Exact dimer ground states of a spin-(½, ½, 5/2) chain with one dimer and a lone spin per cell

Each cell n ∈ ℤ has spins aₙ, bₙ and cₙ of lengths ½, ½ and 5/2 (ħ = 1), in that order. With Tₙ = aₙ + bₙ,

H = D + λV, D = Σₙ 0.5 Tₙ², V = Σₙ [aₙ·Tₙ₊₁ + bₙ·Tₙ₊₁ + cₙ₊₁·Tₙ].

Singlets on these dimers have energy 0. Bracket the range −λ₋ ≤ λ ≤ λ₊ in which no state is lower.

Bounds are rounded outwards (lower ones down, upper ones up), but values after ≈ are rounded to the nearest. Percentages come from the printed bounds.

If C is a spin, or a sum of spins, outside a dimer of total spin T, and has length at most ℓ, then −r T²/2 ≤ C·T ≤ ℓ T²/2, with r = 1 for ℓ = ½ and ℓ + 1 otherwise, the triplet being the worst case. H ≥ 0 as long as each dimer's term in D pays for its terms in λV.

For λ > 0, the terms of V, grouped by dimer, obey (aₙ₋₁ + bₙ₋₁ + cₙ₊₁)·Tₙ ≥ −(9/2) Tₙ²/2, so λ₊ ≥ 2/9.

Any state with ⟨λV⟩ < 0 wins once |λ| > ⟨D⟩/|⟨V⟩|. Trial states that gained little or nothing are left out. As a product state that repeats every two cells, couple a₂ + c₂ (spin 3) with b₁ to total spin 5/2, pointing down, so that ⟨b₁·a₂⟩ = −1/3, ⟨b₁·c₂⟩ = −5/3, ⟨aᶻ₂⟩ = −10/21, ⟨cᶻ₂⟩ = −50/21 and ⟨bᶻ₁⟩ = 5/14; likewise a₃ + c₃ with b₂, pointing up. Per cell this has ⟨D⟩ = 541/588 and ⟨V⟩ = −717/196, so λ₊ ≤ 541/2151 ≈ 0.2515. Matrix-product states of bond dimension χ give λ₊ ≤ 1.0000/4.1246 ≤ 0.2425 (χ = 4), 0.9999/4.2248 ≤ 0.2367 (χ = 8) and 1.0000/4.2420 ≤ 0.2358 (χ = 16). Sharing each term among its copies in a cluster, equally or optimally, gives these lower bounds on λ₊:

best cluster tried of each length | equal shares | optimized | short of 0.2358 by | time
a₁…c₂ | 0.142 | 0.222 | 5.9% | 0.04 s
a₁…a₃ | 0.142 | 0.222 | 5.9% | 0.04 s
b₁…c₃ | 0.1349 | 0.224 | 5.0% | 0.5 s
a₁…c₃ | 0.170 | 0.2299 | 2.5% | 4 s

So 0.2299 ≤ λ₊ ≤ 0.2358. The lower bound comes from the row a₁…c₃, and the upper from the state with χ = 16, by separate certificates that are not printed.

For λ < 0, the terms of −V, grouped by dimer, obey −(aₙ₋₁ + bₙ₋₁ + cₙ₊₁)·Tₙ ≥ −(7/2) Tₙ²/2, so λ₋ ≥ 2/7.

As a product state that repeats every cell, point a₁, b₁, c₁ up. Per cell this has ⟨D⟩ = 1 and ⟨V⟩ = 7/2, so λ₋ ≤ 2/7 ≈ 0.2857. So λ₋ = 2/7 exactly.